Two electrons in an oblate quantum dot

Two electrons in a trap with frequencies 1, 1 and 3 have the relative Hamiltonian H = p² + ¼[x² + y² + 9z²] + λ/r on ℝ³, in oscillator units, with λ = 2. E₁ ≤ E₂ ≤ … are its singlet levels that are even in z, with angular momentum 0 about that axis.

Bounds, including ρ, are rounded outwards (lower ones down, upper ones up). Gaps come from the printed numbers.

At λ = 0, the levels 3(i + ½) + (j + 1), with i even and j = 0, 2, …, begin with 2.5 at (0, 0), 4.5 at (0, 2), 6.5 at (0, 4), 8.5 at (0, 6), 8.5 at (2, 0) and 10.5 at (0, 8). The tangent 2/r ≥ 3/1.88 − r²/1.88³ takes 0.6020 off each squared trap frequency, leaving modes 2.8979 and 0.6309. So E₁ ≥ 3.675 from 1.5957 + 0.5 × 2.8979 + 1 × 0.6309 and E₂ ≥ 4.937 from 1.5957 + 0.5 × 2.8979 + 3 × 0.6309.

Trial functions are rᵏ Y(l, m = 0) exp(−0.425r²), with θ the angle from the z axis and |l| ≤ k ≤ D. H sends rᵏ to [l(l + 1) − k(k + 1)]rᵏ⁻² + λrᵏ⁻¹ + (1.7k + 2.55)rᵏ + (−0.4725 + 2 cos²θ)rᵏ⁺², and between l = 0, 2 and 4, cos²θ has diagonal 1/3, 11/21, 39/77 and couplings √(4/45) and √(16/245).

Levels rise with λ, and if Eₙ₊₁ ≥ ρ, a state with mean η < ρ and variance σ² proves Eₙ ≥ η − σ²/(ρ − η). So start from E₆ ≥ 10.5, and raise λ while the Ritz value of E₅ (D = 28) stays under that.
λ | Ritz values just below η | η − σ²/(ρ − η) | from here on
2 | 4.05, 5.78, 7.60, 9.43 | 9.7782 − (1.8×10⁻⁷)/(10.5 − 9.7782) | E₅ ≥ 9.778
2 | 4.05, 5.78, 7.60 | 9.4337 − (6.4×10⁻⁷)/(9.778 − 9.4337) | E₄ ≥ 9.433

At λ = 2, take ρ = 9.433. On the lowest three Ritz vectors, each negative eigenvalue μ of H − ρ against (H − ρ)² gives one of Lehmann's lower bounds ρ + 1/μ, from E₃ down. E₁'s gap is relative to its Coulomb shift 1.55.
D | functions | E₃ | E₂ | E₁ | σ² for E₁ | gap | time
4 | 9 | [6.02, 9.19] | [4.04, 6.13] | [−17.97, 4.08] | 0.23 | 1423% | 8 ms
6 | 16 | [6.28, 8.11] | [5.11, 5.86] | [4.039, 4.056] | 0.046 | 1.1% | 10 ms
8 | 25 | [6.99, 7.74] | [5.722, 5.794] | [4.0506, 4.0522] | 0.0071 | 0.10% | 20 ms
12 | 49 | [7.548, 7.604] | [5.7779, 5.7796] | [4.051718, 4.051739] | 0.00011 | 0.0014% | 30 ms
16 | 81 | [7.5957, 7.5976] | [5.779204, 5.779233] | [4.05173421, 4.05173446] | 1.3×10⁻⁶ | 1.6×10⁻⁵% | 50 ms
24 | 169 | [7.59739936, 7.59740001] | [5.779228859, 5.779228864] | [4.051734416, 4.051734417] | 1.2×10⁻¹⁰ | 6.5×10⁻⁸% | 0.12 s
For E₁ alone, ρ = 4.937 would have served too. E₁'s trial state has weights 0.7942, 0.1810, 0.0223, 0.0023, 0.0002 in l = 0, 2, 4, 6, 8, and under 0.0001 in each other l.